Grand potential of free fermions on the kagome lattice with two types of bond at T = 1/2

The infinite kagome lattice has sites A, B and C in each cell (r₁,r₂). With a bare letter meaning cell 0, the bonds of type 1 are the translates of A–B, A–B(−1,0), A–C and A–C(0,−1); those of type 2 are the translates of B–C and B–C(1,−1). Spinless fermions hop with the one-particle matrix h, whose elements are −1 on type 1 and −2 on type 2, with site energies 2 on A and 0 on B, C measured from the chemical potential. With Boltzmann's constant 1, bound W = 1/3 − T ln 2 − Ω, where Ω is the grand potential per site.

Bounds are rounded outwards (lower ones down, upper ones up), and the gaps between them come from the printed numbers.

Over h's eigenvalues ε, Ω = ⟨ε⟩/2 − T⟨ln 2cosh(ε/2T)⟩. So W is the mean of g(x) = (1/2) ln cosh(√x) over the spectrum of x = h². As a sum of T ln(1 + x/ν²) over Matsubara frequencies ν, g has derivatives of alternating sign. The largest absolute row sum of h is 6, so x ≤ 36.

Summing the squares in a row of hᵏ gives the diagonal of h²ᵏ.
At A, h²: 2² + 4×1² = 8; h⁴: 8² + 4×2² + 4×1² = 84; h⁶: 16² + 4×13² + 6×4² + 12×1² = 1040; h⁸: 84² + 4×38² + 4×16² + 4×12² + 4×8² + 4×6² + 8×4² + 12×2² + 4×1² = 15012.
At B and C, h²: 2×2² + 2×1² = 10; h⁴: 10² + 2×4² + 2×2² + 6×1² = 146; h⁶: 2×30² + 2×13² + 2×8² + 7×4² + 8×2² + 6×1² = 2416; h⁸: 146² + 2×81² + 2×38² + 2×30² + 2×26² + 2×22² + 2×16² + 4×12² + 2×10² + 4×9² + 4×8² + 2×6² + 4×4² + 4×2² + 8×1² = 43474.

For k = 0, 1, …, the moments mₖ = ⟨xᵏ⟩ begin 1, 28/3, 376/3, 5872/3, 101960/3, 1924528/3, 38802016/3, 823152064/3. The means of (36 − x)xᵏ begin 80/3, 632/3, 7664/3, 109432/3, 1746032/3, 30480992/3.

A Gauss, Radau or Lobatto rule replaces the spectrum by a few weighted nodes with the same moments up to order K, fixing none, one or both ends of x's range as nodes. The others are the roots of a polynomial that is orthogonal under the weight which vanishes at those ends. The rule integrates a Hermite interpolant of g, whose remainder has one sign, so rules with a node at 0 give lower bounds and the others upper bounds.
K = 1: Lobatto gives (20/27) g(0) + (7/27) g(36), so W ≥ 0.687.
   Gauss gives g(28/3), so W ≤ 1.183.
K = 2: Radau gives (43/141) g(0) + (98/141) g(94/7), so W ≥ 1.032.
   Radau gives (800/843) g(79/10) + (43/843) g(36) ≈ 1.0065 + 0.1353, so W ≤ 1.142.
K = 3: Lobatto gives (371/1437) g(0) + 0.7277 g(958/79) + (40/2829) g(36) ≈ 0 + 1.0152 + 0.0375, so W ≥ 1.052.
   Gauss, from the roots of 43x² − 886x + 2880, gives 0.577422 g(4.04444) + 0.42258 g(16.560) ≈ 0.38563 + 0.71343, so W ≤ 1.100.
K = 4: Radau, from the roots of 720x² − 20219x + 120518, gives 0.1829 g(0) + 0.6046 g(8.585) + 0.212490 g(19.4965) ≈ 0 + 0.677 + 0.395, so W ≥ 1.072.
   Radau, from the roots of 3339x² − 61108x + 162877, gives 0.4931 g(3.238) + 0.50211 g(15.063) + 0.004813 g(36) ≈ 0.2794 + 0.8005 + 0.0128, so W ≤ 1.093.
K = 5: Lobatto, from the roots of 14807x² − 376144x + 1997481, gives 0.1648 g(0) + 0.54466 g(7.561) + 0.28876 g(17.84) + 0.0017511 g(36) ≈ 0 + 0.5612 + 0.5098 + 0.0046, so W ≥ 1.0756.
   Gauss, from the roots of 33071x³ − 1166188x² + 10429025x − 15906308, gives 0.342823 g(1.9117) + 0.550194 g(11.529) + 0.106983 g(21.822) ≈ 0.1287 + 0.7437 + 0.2128, so W ≤ 1.0852.

Gaps are relative to the last row's midpoint, W ≈ 1.08, and some odd K are skipped.
K | W ≥ | W ≤ | gap/W
6 | 1.0798 | 1.0842 | 0.41%
7 | 1.0803 | 1.0825 | 0.20%
8 | 1.0812 | 1.0823 | 0.10%
10 | 1.08147 | 1.08173 | 0.024%
12 | 1.081550 | 1.081612 | 0.0057%
14 | 1.081566 | 1.081583 | 0.0016%
16 | 1.0815714 | 1.0815756 | 0.00039%
18 | 1.0815725 | 1.0815737 | 0.00011%
19 | 1.08157267 | 1.08157324 | 5.3×10⁻⁵%
These rules and 20 exact moments took 0.2 s. The high-temperature series begins 7/3 − 47/9 + 2936/135 − 43333/378 ≈ −95.78, with growing terms. At K = 8, knowing only x ≤ 72 gives W ≤ 1.0824, and having no ceiling W ≤ 1.0825, which multiply the gap by 1.1 and 1.2.

Now reverse the hopping's sign on the bond A–B and its translates.
At A, h²: 2² + 4×1² = 8; h⁴: 8² + 2×4² + 4×2² + 4×1² = 116; h⁶: 24² + 2×21² + 2×13² + 2×7² + 8×4² + 10×1² = 2032.
At B and C, h²: 2×2² + 2×1² = 10; h⁴: 10² + 3×4² + 2×2² + 6×1² = 162; h⁶: 34² + 30² + 21² + 13² + 2×8² + 7² + 3×4² + 8×2² + 5×1² = 2928.
The moments become 1, 28/3, 440/3, 7888/3, 49944, 2950768/3, …, first differing at m₂. With the same K for both models, it takes K = 3 to prove that this raises Ω, by W ≤ 1.047 against the old bound, W ≥ 1.052.